Three different atoms in a one-dimensional trap

Atoms A, B and C of masses 2, 2 and 1 move on a continuous line, each in a harmonic trap with ħ = ω = 1. Pairs repel by gδ(x − x′), with g(AB) = 0.5, g(AC) = 3 and g(BC) = 1. E is the third level of odd parity of the internal motion, without the centre of mass's ½.

Bounds are rounded outwards (lower ones down, upper ones up). Gaps come from the printed numbers.

In mass-scaled coordinates this is a plane oscillator, where a pair of reduced mass μ makes a δ line of strength γ = g√μ: 0.5√1 = 0.50000 for AB, 3√(2/3) = 2.4495 for AC and 1√(2/3) = 0.81650 for BC. Each ordering fills a wedge of angle φ, with cos²φ = 1 × (2/3)/2² = 1/6 (65.91°) for BAC, cos²φ = 1 × (2/3)/2² = 1/6 (65.91°) for ABC and cos²φ = (2/3) × (2/3)/1² = 4/9 (48.19°) for ACB. Free levels are 2, 2, 4, 4, 4, 4, 6, 6, …, and hard cores on all three pairs give 1 + 180°/48.19° in ACB, so 4 ≤ E ≤ 4.736.

Weinstein weakens each line by letting it act on only n Hermite modes. With G their free resolvent, each negative eigenvalue of 1/γ + G(ε) is a level lifted above ε. One mode for each line lifts this level by less than 0.01.

Rayleigh–Ritz with polynomials in each wedge's polar coordinates gives upper bounds. Gaps are relative to the shift from 4, about 0.0860.
n | trial functions | lower | upper | gap | time
1 | hard cores | 4.00 | 4.74 | 860% | 0.13 s
2 | 18 | 4.08 | 4.23 | 174% | 0.13 s
4 | 60 | 4.085999 | 4.086052 | 0.062% | 0.15 s
8 | 126 | 4.0860095 | 4.0860109 | 0.0016% | 0.21 s
16 | 270 | 4.08601063 | 4.08601081 | 0.00021% | 0.41 s
So 4.08601063 ≤ E ≤ 4.08601081. Eight modes give 4.077 without AB (whose trial ⟨V⟩ is 0.004), 4.009 without AC (whose trial ⟨V⟩ is 0.028) and 4.012 without BC (whose trial ⟨V⟩ is 0.062).

The same methods enclose the other low levels of this symmetry.
level | free | bounds (lower at n = 8) | all cores hard
lowest | 2 | [2.390642, 2.390647] | 1 + 180°/65.91° ≈ 3.731 in BAC
second | 2 | [2.931544, 2.931575] | 1 + 180°/65.91° ≈ 3.731 in ABC
fourth | 4 | [4.343070, 4.343080] | 3 + 180°/65.91° ≈ 5.731 in BAC
fifth | 4 | [4.789385, 4.789395] | 3 + 180°/65.91° ≈ 5.731 in ABC
sixth | 4 | [4.854728, 4.854823] | 1 + 360°/65.91° ≈ 6.462 in BAC

Scaling all couplings:
g(AB), g(AC), g(BC) | lower at n = 16 | upper
0.05, 0.3, 0.1 | 4.0077290 | 4.0077291
0.25, 1.5, 0.5 | 4.0407432 | 4.0407433
1, 6, 2 | 4.1816909 | 4.1816918
5, 30, 10 | 4.5435185 | 4.5435197